The best order of 4 unequal ions in a linear harmonic trap

4 classical particles move on the x axis: 2 of kind A (charge q = 1, trap energy 0.5x²), 1 of kind B (charge q = 3, trap energy 1.5x²) and 1 of kind C (charge q = 9, trap energy 4.5x²). A pair at distance r adds qq′/r. Find the order in the ground state, and enclose its energy E₀.

Bounds, including the cost of other orders, are rounded outwards (lower ones down, upper ones up), and the closest rival's energy down and its slack up. Percentages come from the printed bounds.

Clusters first. Write each trap energy as kx²/2. The k total 14, so Lagrange's identity bounds the trap energy below by Σ_pairs kk′r²/28, and each pair can be minimized alone.
pair | number | energy | best r | minimum
AA | 1 | (1/28)r² + 1/r | 2.41 | 0.6224
AB | 2 | (3/28)r² + 3/r | 2.41 | 1.8671
AC | 2 | (9/28)r² + 9/r | 2.41 | 5.6013
BC | 1 | (27/28)r² + 27/r | 2.41 | 16.8040
So E₀ ≥ 32.36. The sum of a triple's three such pair energies has the minimum (certified as below) ABA 4.670 (×1), ACA 12.198 (×1), ACB 25.297 (×2). Each pair lies in 2 triples, and dividing the total by 2 gives E₀ ≥ 33.73.

In a fixed order each pair energy is convex in x′ − x, so it lies above its tangent at trial positions, a constant force qq′/r². The particles then decouple. With G the net force on one from the others, minimizing kx²/2 − Gx gives E ≥ E_trial − Σ (kx − G)²/(2k) for that whole order. Take AACB at −2.76, −1.89, −0.16, 2.02. For each later particle, a row gives the distance, the pair energy and the force on that particle.
A₁ | 0.87, 1.1494, 1.321 | 2.6, 3.4615, 1.331 | 4.78, 0.6276, 0.131
A₂ | 1.73, 5.2023, 3.007 | 3.91, 0.7673, 0.196
C₃ | 2.18, 12.3853, 5.681
particle | G | kx | slack
A₁ | −2.783 | −2.76 | 0.00026
A₂ | −1.882 | −1.89 | 3.2×10⁻⁵
C₃ | −1.343 | −1.44 | 0.00052
B₄ | 6.008 | 6.06 | 0.00045
The rows' pair energies sum to 5.2385 + 5.9696 + 12.3853, and the trap adds 11.8307. The minimum for AACB is therefore in [35.4228, 35.4242].

trial for AACB | lower | upper | gap/E₀
equal spacing 1.6 from −3.1, matched to the equilibrium | 26 | 38 | 34%
equilibrium rounded to 0.1 | 35.391 | 35.439 | 0.14%
equilibrium rounded to 0.01 | 35.4228 | 35.4242 | 0.0040%
equilibrium rounded to 0.001 | 35.423772 | 35.423788 | 4.5×10⁻⁵%
Measured from the final upper bound, the cluster bounds leave 8.6% and 4.8%.

The closest rival, ABCA, taken at −2.78, −1.53, 0.54, 2.52, has the unbalanced forces 0.008, 0.026, −0.038, −0.006, so it can't go below its energy less its slack, 35.4921 − 0.0003 = 35.4918. Certifying all 6 orders (up to reflection) at their equilibria, in interval arithmetic, took under 0.01 s.
rank | order | spacings | E, at least
1 | AACB | 0.87, 1.73, 2.17 | 35.423783
2 | ABCA | 1.25, 2.07, 1.98 | 35.4920
3 | ACAB | 1.97, 1.60, 1.09 | 35.863
4 | AABC | 0.82, 1.06, 2.00 | 36.63
5 | ABAC | 1.22, 1.02, 1.56 | 36.74
6 | BAAC | 1.01, 0.66, 1.51 | 37.30
The first equilibrium's energy is at most 35.423784. So 35.423783 ≤ E₀ ≤ 35.423784, and the ground state is AACB. Any inequivalent order costs at least 0.068 more, about 0.19% of E₀.